Raising a lower bound one three-body moment at a time: one C=C bond and one lone pair of the cyanomethyl anion with its N–C2 bond stretched to 2.50 Å

The cyanomethyl anion (C₂H₂N⁻, SMILES N#C[CH2-], with its heavy atoms numbered from the left), with its N–C2 bond stretched from 1.18 to 2.50 Å. Bond lengths in Å: C2–C3 1.35. We keep 6 electrons in 5 localized RHF/6-31G orbitals, and freeze the other 16. Filled in the mean field: 1 = σ(C2–C3), 2 = π(C2–C3), 3 = p(N). Empty: 4 = π*(C2–C3), 5 = σ*(C2–C3).

Let a_p and b_p remove an up and a down electron from orbital p, and E_pq = a_p†a_q + b_p†b_q. Then H = Σ h_pq E_pq + ½ Σ (pq|rs) (E_pq E_rs − δ_qr E_ps) is defined by these rounded integrals, with h_pq = h_qp and (pq|rs) = (qp|rs) = (rs|pq). Any others are set to zero. That can drop small repulsion integrals, apart from their mean field, which we add to h. With that and the rounding, this H is only a model of the active space. Energies are in millihartree.
h11 = −2792, h22 = −1942, h33 = −1295, h44 = −1733, h55 = −1496, h12 = 3, h13 = −1, h14 = −8, h15 = −8, h23 = −9, h24 = −41, h25 = 24, h34 = −41, h35 = −1, h45 = −23
(11|11) = 760, (11|22) = 505, (11|33) = 167, (11|44) = 513, (11|55) = 673, (22|22) = 453, (22|33) = 158, (22|44) = 448, (22|55) = 484, (33|33) = 620, (33|44) = 188, (33|55) = 177, (44|44) = 502, (44|55) = 516, (55|55) = 650
(12|12) = 59, (14|14) = 25, (15|15) = 145, (24|24) = 132, (25|25) = 26, (34|34) = 8, (45|45) = 38
(11|12) = −6, (11|14) = 5, (11|15) = 5, (11|24) = 5, (11|25) = −11, (11|34) = 27, (11|35) = 2, (11|45) = 2, (22|12) = 4, (22|14) = −4, (22|15) = −22, (22|23) = −3, (22|24) = −32, (22|25) = −9, (22|34) = 24, (22|45) = 2, (33|15) = 20, (33|24) = 33, (33|34) = −48, (33|35) = −2, (33|45) = 2, (44|15) = 31, (44|23) = 3, (44|24) = 36, (44|25) = −7, (44|34) = 25, (44|45) = 3, (55|12) = −6, (55|14) = 4, (55|15) = 9, (55|24) = 7, (55|25) = −8, (55|34) = 26, (55|35) = 2, (55|45) = 2
(12|14) = 4, (12|15) = −7, (12|24) = −12, (12|25) = −7, (12|35) = 2, (12|45) = 42, (13|14) = 2, (14|15) = 2, (14|24) = 3, (14|25) = 23, (14|45) = 8, (15|23) = 8, (15|24) = 104, (15|25) = −4, (15|45) = 4, (23|24) = 11, (24|25) = −2, (35|45) = 2

E₀ is the lowest energy of this finite-basis H for N↑ = 3 up and N↓ = 3 down electrons. Write u_p = a_p†a_p and d_p = b_p†b_p for the occupations. ⟨H⟩ is linear in the moments, the expectation values of normal-ordered products, which make up the reduced density matrices (RDMs). As H is real, we can take the state to be real, so that a product and its adjoint have the same moment. We also average every state over exchanging up and down, so that ⟨d1⟩ = ⟨u1⟩ and so on. Minimizing ⟨H⟩ over all values of the moments that meet a chosen set of necessary conditions is a semidefinite program, and gives a lower bound (the variational 2-RDM method, or bootstrap).

The N-representability conditions that we impose are:
- Sum rules: ⟨(N↑ − 3)X⟩ = ⟨(N↓ − 3)X⟩ = 0, where X is 1, a_p†a_q or b_p†b_q.
- Products of occupations have the moments of some probability distribution over determinants. Any other moment has the box bounds ±0.5.
- The square O†O has ⟨O†O⟩ ≥ 0 for every real combination O of the operators in a chosen basis, so that their moment matrix ⟨A†B⟩ is positive semidefinite. It has a block for each way of changing N↑ and N↓, up to exchanging them: a†a (with b†b and 1), a†b, aa, ba, a†a†, a†b†, a and a†. Complete blocks give the P (pair), Q (hole pair) and G (particle–hole) conditions.

This H is small enough to diagonalize, so we do that first. To make a trial state, we take the main kets of the exact lowest state, and optimize and round their amplitudes. This trial state, which we don't normalize, gives an upper bound. In its kets, pq creates the singlet pair a_p†b_q† + a_q†b_p†, and pp creates a_p†b_p†.
ψ = 500|11 22 33⟩ − 89|11 33 44⟩ − 26|22 33 55⟩ + 17|11 24 33⟩ − 15|15 24 33⟩ + 11|12 33 45⟩ + 8|33 44 55⟩ − 7|11 33 55⟩ − 6|22 33 44⟩ − 5|11 22 34⟩ + 4|15 33 44⟩ − 2|15 22 33⟩
Its energy is U ≈ −7071.748, and its correlation energy, counted from its first ket, is 49. The orbitals hold 1.99, 1.93, 2.00, 0.07 and 0.01 electrons. By the gap we mean U minus the lower bound, and by a gain or loss a rise or fall of the lower bound.

Let T be a product that moves one or two electrons, and let Π project on a pattern of occupations of some spin orbitals that T leaves alone, its spectators. The Cauchy–Schwarz inequality gives |⟨ΠT⟩| ≤ √(⟨ΠT†T⟩⟨ΠTT†⟩), which is the condition from a 2×2 moment matrix. For T = a1†a2, say, T†T = u2(1 − u1) and TT† = u1(1 − u2). So the right side has the probabilities of the determinants that ΠT acts on and leads to, and our distribution gives both. With one spectator for a T that moves two electrons, or two for a T that moves one, the left sides for all the patterns share a single new three-body moment z: the average of T times the spectators' occupations. Each confines z to an interval, and if the intervals don't meet, the minimizer is ruled out.

We start with these operators in the basis:
Complete blocks: a†a, a†b
The bound is then −7075.09.

At each step we add one three-body moment with its inequalities. A candidate's conflict is the highest lower end of its intervals minus the lowest upper end, which is never positive in a true state. We work it out for every new moment whose patterns can all occur. Where it is positive, we shortlist the moments with the largest conflicts, the best by a cheap score that uses ψ, and a few at random. We try each candidate by solving again, and keep the best. Those that we show or work through are picked afterwards: the winner, and a random sample of the others. Choices are made before rounding, and ties or very near ties are broken arbitrarily. Gains, losses and computed bounds follow from the rounded gaps, so a very small gain or loss shows as zero. Moments, matrix entries, weights and other diagnostics are each rounded from unrounded values, so they can disagree in the last digits, or show as zero when small. Numbers are computed in floating point unless they are called proved. Proved bounds are rounded outwards, and the windows between them come from the printed numbers, as do percentages. By the minimizer we mean the optimal moments, taken near their analytic centre if they aren't unique.

Step 1. The gap is 3.34. We try 15 candidates, and show 11.
The minimizer's likeliest determinants, leaving out mirror images, have these probabilities (and in ψ): u1u2u3d1d2d3 0.96 (0.96), u1u3u4d1d3d4 0.030 (0.030), u3u4u5d3d4d5 0.0028 (0.0002), u1u3u4d2d3d5 0.0021 (0.0026), u2u3u5d2d3d5 0.0015 (0.0026), u1u2u3d1d3d4 0.0009 (0.0011), u2u3u5d3d4d5 0.0005 (0.0000).
(a) Take T = a1†b1†b4a4 and z = ⟨u5T⟩. The minimizer has ⟨T⟩ = −0.040 (−0.012 in ψ; coefficient 50 in ⟨H⟩, counting every term with this moment).
For u5 = 1, |z| ≤ √(0.0028 × 0) = 0.000.
For u5 = 0, |⟨T⟩ − z| ≤ √(0 × 0.96) = 0.000, so −0.040 ≤ z ≤ −0.040.
The conflict is 0.040, and adding z gains 0.68.
(b) Take T = a1†b1†b5a2 and z = ⟨u5T⟩. The minimizer has ⟨T⟩ = 0.00040 (0.0000 in ψ; coefficient −28 in ⟨H⟩).
For u5 = 1, |z| ≤ √(0.0020 × 0) = 0.00000.
For u5 = 0, |⟨T⟩ − z| ≤ √(0 × 0.032) = 0.00000, so 0.00040 ≤ z ≤ 0.00040.
The conflict is 0.00040, and adding z gains 0.00.
Other candidates:
T | spectators | conflict | gain
a1†a4 | u5, d4 | 0.00029 | 0.00
a1†a2†a5a4 | d1 | 0.0078 | 0.00
a1†a2†a5a4 | d2 | 0.0024 | 0.00
a1†a2†a5a4 | d5 | 0.0082 | 0.00
a1†b1†b4a4 | u2 | 0.038 | 0.33
a1†b1†b5a5 | u2 | 0.017 | 0.32
a1†b1†b5a5 | u4 | 0.017 | 0.34
a2†b2†b5a5 | u1 | 0.038 | 0.61
a3†b3†b4a4 | u2 | 0.019 | 0.10
We keep T = a1†b1†b4a4 with spectator u5.

Step 2. The gap is 2.662. We try 14 candidates, and show 7.
(a) Take T = a2†b2†b5a5 and z = ⟨u1T⟩. The minimizer has ⟨T⟩ = −0.037 (−0.014 in ψ; coefficient 52 in ⟨H⟩).
For u1 = 1, |z| ≤ √(0 × 0.96) = 0.000.
For u1 = 0, |⟨T⟩ − z| ≤ √(0.0024 × 0) = 0.000, so −0.037 ≤ z ≤ −0.037.
The conflict is 0.037, and adding z gains 0.482.
(b) Take T = a2†b2†b5a5 and z = ⟨u4T⟩. The minimizer has ⟨T⟩ = −0.037 (−0.014 in ψ; coefficient 52 in ⟨H⟩).
For u4 = 1, |z| ≤ √(0.0024 × 0.000012) = 0.000.
For u4 = 0, |⟨T⟩ − z| ≤ √(0 × 0.96) = 0.000, so −0.037 ≤ z ≤ −0.037.
The conflict is 0.037, and adding z gains 0.475.
Other candidates:
T | spectators | conflict | gain
a1†b1†b5a5 | u2 | 0.014 | 0.228
a1†b1†b5a5 | u4 | 0.014 | 0.228
a1†b2†b5a4 | d4 | 0.017 | 0.057
a3†b3†b4a4 | u2 | 0.019 | 0.091
a2†b4†b2a4 | u5 | 0.00046 | 0.015
We keep T = a2†b2†b5a5 with spectator u1.

Step 3. The gap is 2.180. We try 15 candidates, and show 7.
(a) Take T = a1†a2†a5a4 and z = ⟨d4T⟩. The minimizer has ⟨T⟩ = 0.0325 (0.029 in ψ; coefficient −324 in ⟨H⟩).
For d4 = 1, |z| ≤ √(0.0019 × 0.00123) = 0.0015.
For d4 = 0, |⟨T⟩ − z| ≤ √(0.000675 × 0.955) = 0.0254, so 0.0071 ≤ z ≤ 0.0579.
The conflict is 0.0056, and adding z gains 0.000.
(b) Take T = a1†b2†b1a4 and z = ⟨u2T⟩. The minimizer has ⟨T⟩ = −0.00051 (−0.00025 in ψ; coefficient 16 in ⟨H⟩).
For u2 = 1, |z| ≤ √(0.00000000034 × 0.00000000077) = 0.00000.
For u2 = 0, |⟨T⟩ − z| ≤ √(0.00058 × 0) = 0.00000, so −0.00051 ≤ z ≤ −0.00051.
The conflict is 0.00051, and adding z gains 0.016.
Other candidates:
T | spectators | conflict | gain
a1†a2†a5a4 | d2 | 0.0048 | 0.000
a1†a2†a5a4 | d5 | 0.0072 | 0.008
a1†b1†b5a5 | u4 | 0.012 | 0.186
a1†b4†b2a5 | u4 | 0.0046 | 0.017
a3†b4†b5a5 | u4 | 0.0011 | 0.000
We keep T = a1†b1†b5a5 with spectator u4.

Step 4. The gap is 1.994. We try 15 candidates, and show 9.
The minimizer's likeliest determinants, leaving out mirror images, have these probabilities (and in ψ): u1u2u3d1d2d3 0.95 (0.96), u1u3u4d1d3d4 0.030 (0.030), u2u3u5d2d3d5 0.0037 (0.0026), u1u2u3d1d3d4 0.0024 (0.0011), u1u3u4d3d4d5 0.0015 (0.0001), u1u3u4d2d3d5 0.0012 (0.0026), u1u3u5d3d4d5 0.0003 (0.0000).
Take T = a3†b3†b4a4 and z = ⟨u1T⟩. The minimizer has ⟨T⟩ = −0.0191 (0.000 in ψ; coefficient 16 in ⟨H⟩).
For u1 = 1, |z| ≤ √(0 × 0.95) = 0.0000.
For u1 = 0, |⟨T⟩ − z| ≤ √(0 × 0.0037) = 0.0000, so −0.0191 ≤ z ≤ −0.0191.
The conflict is 0.0191, and adding z gains 0.100.
Other candidates:
T | spectators | conflict | gain
a1†a2†a5a4 | d2 | 0.015 | 0.015
a1†a2†a5a4 | d4 | 0.012 | 0.027
a3†a5 | u4, d1 | 0.0028 | 0.004
a3†a5 | u4, d5 | 0.0028 | 0.003
a1†b2†b1a4 | d3 | 0.00052 | 0.009
a1†b2†b4a5 | u2 | 0.011 | 0.029
a3†b3†b4a4 | u5 | 0.019 | 0.100
a1†b4†b2a5 | d5 | 0.0051 | 0.066
We keep T = a3†b3†b4a4 with spectator u1.

Step 5. The gap is 1.894. We try 17 candidates, and show 10.
(a) Take T = a3†a5 and z = ⟨u4d3T⟩. The minimizer has ⟨T⟩ = −0.0027 (0.0000 in ψ; coefficient −4 in ⟨H⟩), ⟨d3T⟩ = −0.0027 (0.0000 in ψ; coefficient −8 in ⟨H⟩) and ⟨u4T⟩ = 0.0000 (0.000000 in ψ; coefficient 0 in ⟨H⟩).
For u4 = 1 and d3 = 1, |z| ≤ √(0.000057 × 0.036) = 0.0014.
For u4 = 1 and d3 = 0, |⟨u4T⟩ − z| ≤ √(0.00000014 × 0.000050) = 0.0000, so 0.0000 ≤ z ≤ 0.0000.
For u4 = 0 and d3 = 1, |⟨d3T⟩ − z| ≤ √(0 × 0.96) = 0.0000, so −0.0027 ≤ z ≤ −0.0027.
For u4 = 0 and d3 = 0, |⟨T⟩ − ⟨d3T⟩ − ⟨u4T⟩ + z| ≤ √(0 × 0.000016) = 0.0000, so 0.0000 ≤ z ≤ 0.0000.
The conflict is 0.0027, and adding z gains 0.003.
(b) Take T = a1†b2†b5a4 and z = ⟨u2T⟩. The minimizer has ⟨T⟩ = −0.0203 (−0.0214 in ψ; coefficient 92 in ⟨H⟩).
For u2 = 1, |z| ≤ √(0.000232 × 0.954) = 0.0149.
For u2 = 0, |⟨T⟩ − z| ≤ √(0.00050 × 0) = 0.0000, so −0.0203 ≤ z ≤ −0.0203.
The conflict is 0.0054, and adding z gains 0.015.
Other candidates:
T | spectators | conflict | gain
a1†a2†a5a4 | d2 | 0.014 | 0.033
a1†a2†a5a4 | d4 | 0.012 | 0.028
a1†b2†b4a5 | u4 | 0.011 | 0.027
a1†b4†b2a5 | u4 | 0.0042 | 0.040
a1†b4†b2a5 | d5 | 0.0052 | 0.068
a1†b4†b5a2 | d1 | 0.0048 | 0.446
a1†b4†b5a2 | d2 | 0.0048 | 0.355
a1†b5†b4a2 | d2 | 0.00046 | 0.009
We keep T = a1†b4†b5a2 with spectator d1.

Step 6. The gap is 1.448. We try 15 candidates, and show 8.
(a) Take T = a1†a4†a5a2 and z = ⟨d5T⟩. The minimizer has ⟨T⟩ = −0.01190 (−0.0113 in ψ; coefficient −248 in ⟨H⟩).
For d5 = 1, |z| ≤ √(0.00315 × 0.002751) = 0.00294.
For d5 = 0, |⟨T⟩ − z| ≤ √(0.001565 × 0.03210) = 0.00709, so −0.01899 ≤ z ≤ −0.00481.
The conflict is 0.00187, and adding z gains 0.051.
(b) Take T = a3†b3†b5a4 and z = ⟨u5T⟩. The minimizer has ⟨T⟩ = 0.0034 (0.0000 in ψ; coefficient 0 in ⟨H⟩).
For u5 = 1, |z| ≤ √(0 × 0.0018) = 0.0000.
For u5 = 0, |⟨T⟩ − z| ≤ √(0.00000013 × 0.96) = 0.0004, so 0.0030 ≤ z ≤ 0.0038.
The conflict is 0.0030, and adding z gains 0.001.
Other candidates:
T | spectators | conflict | gain
a2†a5 | d1, d2 | 0.0071 | 0.001
a3†a4 | u1, d4 | 0.0044 | 0.002
a1†b2†b4a5 | u2 | 0.0093 | 0.026
a1†b4†b2a5 | u2 | 0.0049 | 0.019
a1†b4†b2a5 | d1 | 0.0046 | 0.028
a1†b4†b2a5 | d5 | 0.0046 | 0.028
We keep T = a1†a4†a5a2 with spectator d5.

Step 7. The gap is 1.397. We try 15 candidates, and show 10.
The minimizer's likeliest determinants, leaving out mirror images, have these probabilities (and in ψ): u1u2u3d1d2d3 0.96 (0.96), u1u3u4d1d3d4 0.032 (0.030), u2u3u5d2d3d5 0.0030 (0.0026), u1u3u4d2d3d5 0.0025 (0.0026), u1u2u3d1d3d4 0.0009 (0.0011), u3u4u5d3d4d5 0.0006 (0.0002), u1u3u5d2d3d4 0.0003 (0.0005).
(a) Take T = a2†a5 and z = ⟨u4d1T⟩. The minimizer has ⟨T⟩ = 0.0068 (0.000 in ψ; coefficient 96 in ⟨H⟩), ⟨d1T⟩ = 0.0069 (0.000 in ψ; coefficient −44 in ⟨H⟩) and ⟨u4T⟩ = 0.0002 (0.00000 in ψ; coefficient −28 in ⟨H⟩).
For u4 = 1 and d1 = 1, |z| ≤ √(0.00068 × 0.00034) = 0.0005.
For u4 = 1 and d1 = 0, |⟨u4T⟩ − z| ≤ √(0.00086 × 0.00026) = 0.0005, so −0.0003 ≤ z ≤ 0.0007.
For u4 = 0 and d1 = 1, |⟨d1T⟩ − z| ≤ √(0.0000038 × 0.96) = 0.0019, so 0.0050 ≤ z ≤ 0.0088.
For u4 = 0 and d1 = 0, |⟨T⟩ − ⟨d1T⟩ − ⟨u4T⟩ + z| ≤ √(0.00059 × 0.00019) = 0.0003, so 0.0000 ≤ z ≤ 0.0006.
The conflict is 0.0045, and adding z gains 0.004.
(b) Take T = a3†a5 and z = ⟨d2d4T⟩. The minimizer has ⟨T⟩ = −0.0044 (0.000 in ψ; coefficient −4 in ⟨H⟩), ⟨d2T⟩ = −0.0044 (0.000 in ψ; coefficient 0 in ⟨H⟩) and ⟨d4T⟩ = 0.0000 (0.00000 in ψ; coefficient 0 in ⟨H⟩).
For d2 = 1 and d4 = 1, |z| ≤ √(0.000026 × 0.000070) = 0.0000.
For d2 = 1 and d4 = 0, |⟨d2T⟩ − z| ≤ √(0 × 0.96) = 0.0000, so −0.0044 ≤ z ≤ −0.0044.
For d2 = 0 and d4 = 1, |⟨d4T⟩ − z| ≤ √(0.000075 × 0.033) = 0.0016, so −0.0016 ≤ z ≤ 0.0016.
For d2 = 0 and d4 = 0, |⟨T⟩ − ⟨d2T⟩ − ⟨d4T⟩ + z| ≤ √(0.000028 × 0.00026) = 0.0001, so −0.0001 ≤ z ≤ 0.0001.
The conflict is 0.0044, and adding z gains 0.000.
Other candidates:
T | spectators | conflict | gain
a1†a2†a5a4 | d2 | 0.010 | 0.012
a1†a2†a5a4 | d5 | 0.0071 | 0.018
a3†a4 | u5, d3 | 0.0025 | 0.001
a1†b4†b2a5 | u4 | 0.0031 | 0.031
a1†b4†b2a5 | d1 | 0.0038 | 0.060
a1†b4†b2a5 | d5 | 0.0038 | 0.060
a1†b4†b5a2 | u5 | 0.00051 | 0.006
a2†b4†b2a4 | u1 | 0.0014 | 0.057
We keep T = a1†b4†b2a5 with spectator d1.

Step 8. The gap is 1.337. We try 15 candidates, and show 9.
(a) Take T = a3†a4 and z = ⟨u5d4T⟩. The minimizer has ⟨T⟩ = −0.00815 (−0.0096 in ψ; coefficient −164 in ⟨H⟩), ⟨u5T⟩ = 0.00001 (0.000000 in ψ; coefficient 96 in ⟨H⟩) and ⟨d4T⟩ = 0.00011 (0.00000 in ψ; coefficient 100 in ⟨H⟩).
For u5 = 1 and d4 = 1, |z| ≤ √(0.000123 × 0.00248) = 0.00055.
For u5 = 1 and d4 = 0, |⟨u5T⟩ − z| ≤ √(0.0000048 × 0.0036) = 0.00013, so −0.00012 ≤ z ≤ 0.00014.
For u5 = 0 and d4 = 1, |⟨d4T⟩ − z| ≤ √(0.000045 × 0.00185) = 0.00029, so −0.00018 ≤ z ≤ 0.00040.
For u5 = 0 and d4 = 0, |⟨T⟩ − ⟨u5T⟩ − ⟨d4T⟩ + z| ≤ √(0.00005226 × 0.954) = 0.00706, so 0.00121 ≤ z ≤ 0.01533.
The conflict is 0.00107, and adding z gains 0.001.
(b) Take T = a1†b2†b4a5 and z = ⟨d5T⟩. The minimizer has ⟨T⟩ = −0.0504 (−0.05026 in ψ; coefficient 416 in ⟨H⟩).
For d5 = 1, |z| ≤ √(0.00068 × 0.0026) = 0.0013.
For d5 = 0, |⟨T⟩ − z| ≤ √(0.002006 × 0.955) = 0.0438, so −0.0942 ≤ z ≤ −0.0066.
The conflict is 0.0053, and adding z gains 0.035.
Other candidates:
T | spectators | conflict | gain
a2†a5 | u4, d1 | 0.0040 | 0.002
a1†a2†a5a4 | d1 | 0.0039 | 0.006
a1†a2†a5a4 | d2 | 0.0060 | 0.010
a1†a2†a5a4 | d4 | 0.0058 | 0.010
a3†a4 | d3, d4 | 0.00086 | 0.001
a1†b2†b4a5 | u2 | 0.0052 | 0.019
a1†b2†b4a5 | u4 | 0.0052 | 0.019
We keep T = a1†b2†b4a5 with spectator d5.

Step 9. The gap is 1.302. We try 15 candidates, and show 10.
(a) Take T = a2†a5 and z = ⟨u1d4T⟩. The minimizer has ⟨T⟩ = 0.0075 (0.000 in ψ; coefficient 96 in ⟨H⟩), ⟨u1T⟩ = 0.0072 (0.000 in ψ; coefficient −16 in ⟨H⟩) and ⟨d4T⟩ = −0.0004 (0.0000 in ψ; coefficient −28 in ⟨H⟩).
For u1 = 1 and d4 = 1, |z| ≤ √(0.00055 × 0.0018) = 0.0010.
For u1 = 1 and d4 = 0, |⟨u1T⟩ − z| ≤ √(0.0000196 × 0.95) = 0.0043, so 0.0029 ≤ z ≤ 0.0115.
For u1 = 0 and d4 = 1, |⟨d4T⟩ − z| ≤ √(0.00048 × 0.00021) = 0.0003, so −0.0007 ≤ z ≤ −0.0001.
For u1 = 0 and d4 = 0, |⟨T⟩ − ⟨u1T⟩ − ⟨d4T⟩ + z| ≤ √(0.00095 × 0.00033) = 0.0006, so −0.0013 ≤ z ≤ −0.0001.
The conflict is 0.0030, and adding z gains 0.001.
(b) Take T = a3†a5 and z = ⟨u1d1T⟩. The minimizer has ⟨T⟩ = −0.0050 (0.000 in ψ; coefficient −4 in ⟨H⟩), ⟨u1T⟩ = −0.0051 (0.000 in ψ; coefficient 8 in ⟨H⟩) and ⟨d1T⟩ = −0.0051 (0.000 in ψ; coefficient 8 in ⟨H⟩).
For u1 = 1 and d1 = 1, |z| ≤ √(0 × 0.99) = 0.0000.
For u1 = 1 and d1 = 0, |⟨u1T⟩ − z| ≤ √(0.00018 × 0.0034) = 0.0008, so −0.0059 ≤ z ≤ −0.0043.
For u1 = 0 and d1 = 1, |⟨d1T⟩ − z| ≤ √(0 × 0.00033) = 0.0000, so −0.0051 ≤ z ≤ −0.0051.
For u1 = 0 and d1 = 0, |⟨T⟩ − ⟨u1T⟩ − ⟨d1T⟩ + z| ≤ √(0.00000010 × 0.00021) = 0.0000, so −0.0052 ≤ z ≤ −0.0052.
The conflict is 0.0052, and adding z gains 0.002.
Other candidates:
T | spectators | conflict | gain
a2†a5 | u1, d1 | 0.0029 | 0.001
a2†a5 | u4, d4 | 0.0029 | 0.001
a3†a5 | d1, d2 | 0.0051 | 0.002
a1†b2†b4a4 | u2 | 0.0060 | 0.003
a1†b2†b4a4 | u5 | 0.0058 | 0.003
a2†b2†b5a5 | u4 | 0.0056 | 0.013
a2†b4†b5a5 | u1 | 0.0013 | 0.012
a4†b4†b5a5 | u2 | 0.0027 | 0.022
We keep T = a4†b4†b5a5 with spectator u2.

Step 10. The gap is 1.280. We try 15 candidates, and show 9.
The minimizer's likeliest determinants, leaving out mirror images, have these probabilities (and in ψ): u1u2u3d1d2d3 0.95 (0.96), u1u3u4d1d3d4 0.032 (0.030), u2u3u5d2d3d5 0.0031 (0.0026), u1u3u4d2d3d5 0.0024 (0.0026), u1u2u3d3d4d5 0.0009 (0.0009), u1u2u3d1d3d4 0.0008 (0.0011), u3u4u5d3d4d5 0.0004 (0.0002).
(a) Take T = a2†b2†b5a5 and z = ⟨u4T⟩. The minimizer has ⟨T⟩ = −0.0154 (−0.0136 in ψ; coefficient 52 in ⟨H⟩).
For u4 = 1, |z| ≤ √(0.00059 × 0.00030) = 0.0004.
For u4 = 0, |⟨T⟩ − z| ≤ √(0.000124 × 0.954) = 0.0109, so −0.0263 ≤ z ≤ −0.0045.
The conflict is 0.0041, and adding z gains 0.010.
(b) Take T = a1†b4†b1a4 and z = ⟨u5T⟩. The minimizer has ⟨T⟩ = −0.00140 (−0.00126 in ψ; coefficient 50 in ⟨H⟩).
For u5 = 1, |z| ≤ √(0.00089 × 0.000297) = 0.00051.
For u5 = 0, |⟨T⟩ − z| ≤ √(0.000297 × 0.00089) = 0.00051, so −0.00191 ≤ z ≤ −0.00089.
The conflict is 0.00038, and adding z gains 0.023.
Other candidates:
T | spectators | conflict | gain
a3†a5 | u1, d1 | 0.0054 | 0.003
a3†a5 | u4, d1 | 0.0053 | 0.009
a3†a5 | d1, d5 | 0.0053 | 0.003
a1†b1†b4a2 | u3 | 0.00025 | 0.000
a1†b2†b4a4 | u2 | 0.0060 | 0.002
a1†b2†b5a4 | u2 | 0.0025 | 0.007
a2†b2†b5a4 | d4 | 0.0015 | 0.000
We keep T = a1†b4†b1a4 with spectator u5.

Step 11. The gap is 1.257. We try 15 candidates, and show 7.
(a) Take T = a3†a5 and z = ⟨u4d1T⟩. The minimizer has ⟨T⟩ = −0.0047 (0.000 in ψ; coefficient −4 in ⟨H⟩), ⟨d1T⟩ = −0.0047 (0.000 in ψ; coefficient 8 in ⟨H⟩) and ⟨u4T⟩ = −0.0001 (0.00000 in ψ; coefficient 0 in ⟨H⟩).
For u4 = 1 and d1 = 1, |z| ≤ √(0 × 0.033) = 0.0000.
For u4 = 1 and d1 = 0, |⟨u4T⟩ − z| ≤ √(0.000082 × 0.0027) = 0.0005, so −0.0006 ≤ z ≤ 0.0004.
For u4 = 0 and d1 = 1, |⟨d1T⟩ − z| ≤ √(0 × 0.96) = 0.0000, so −0.0047 ≤ z ≤ −0.0047.
For u4 = 0 and d1 = 0, |⟨T⟩ − ⟨d1T⟩ − ⟨u4T⟩ + z| ≤ √(0 × 0.00091) = 0.0000, so −0.0001 ≤ z ≤ −0.0001.
The conflict is 0.0047, and adding z gains 0.008.
(b) Take T = a2†b2†b5a5 and z = ⟨u4T⟩. The minimizer has ⟨T⟩ = −0.0157 (−0.0136 in ψ; coefficient 52 in ⟨H⟩).
For u4 = 1, |z| ≤ √(0.00049 × 0.00031) = 0.0004.
For u4 = 0, |⟨T⟩ − z| ≤ √(0.000169 × 0.954) = 0.0127, so −0.0284 ≤ z ≤ −0.0030.
The conflict is 0.0026, and adding z gains 0.005.
Other candidates:
T | spectators | conflict | gain
a3†a5 | u1, d1 | 0.0047 | 0.003
a3†a5 | u1, d2 | 0.0047 | 0.001
a3†a5 | d4, d5 | 0.0048 | 0.000
a1†b2†b4a4 | u2 | 0.0061 | 0.002
a2†b4†b5a5 | u4 | 0.0013 | 0.013
We keep T = a2†b4†b5a5 with spectator u4.

With 11 three-body moments, the bound is −7072.992 and the gap is 1.244. We stop here, because our limited search finds no candidate that gains much, though a wider one might. This is what each of the earlier moments is now worth:
T | spectators | gain when added | loss if removed now
a1†b1†b4a4 | u5 | 0.68 | 0.357
a2†b2†b5a5 | u1 | 0.482 | 0.328
a1†b1†b5a5 | u4 | 0.186 | 0.049
a3†b3†b4a4 | u1 | 0.100 | 0.101
a1†b4†b5a2 | d1 | 0.446 | 0.222
a1†a4†a5a2 | d5 | 0.051 | 0.004
a1†b4†b2a5 | d1 | 0.060 | 0.037
a1†b2†b4a5 | d5 | 0.035 | 0.014
a4†b4†b5a5 | u2 | 0.022 | 0.033
a1†b4†b1a4 | u5 | 0.023 | 0.025
For comparison, complete P, Q and G conditions with our distribution over determinants but none of these inequalities would leave a gap of 1.396. Adding the T1 and T2 conditions as well, ⟨O†O + OO†⟩ ≥ 0 for every cubic O, would leave 0.125.

The sum-of-squares certificate for the conditions that we chose, rounded to rational numbers and verified in exact arithmetic, proves E₀ ≥ −7072.993.

With the trial state, we have proved −7072.993 ≤ E₀ ≤ −7071.747, a window of 1.246, or 2.5% of ψ's correlation energy. Our earlier diagonalization gave E₀ ≈ −7071.870, so the lower bound is off by 1.123 and the upper by 0.123.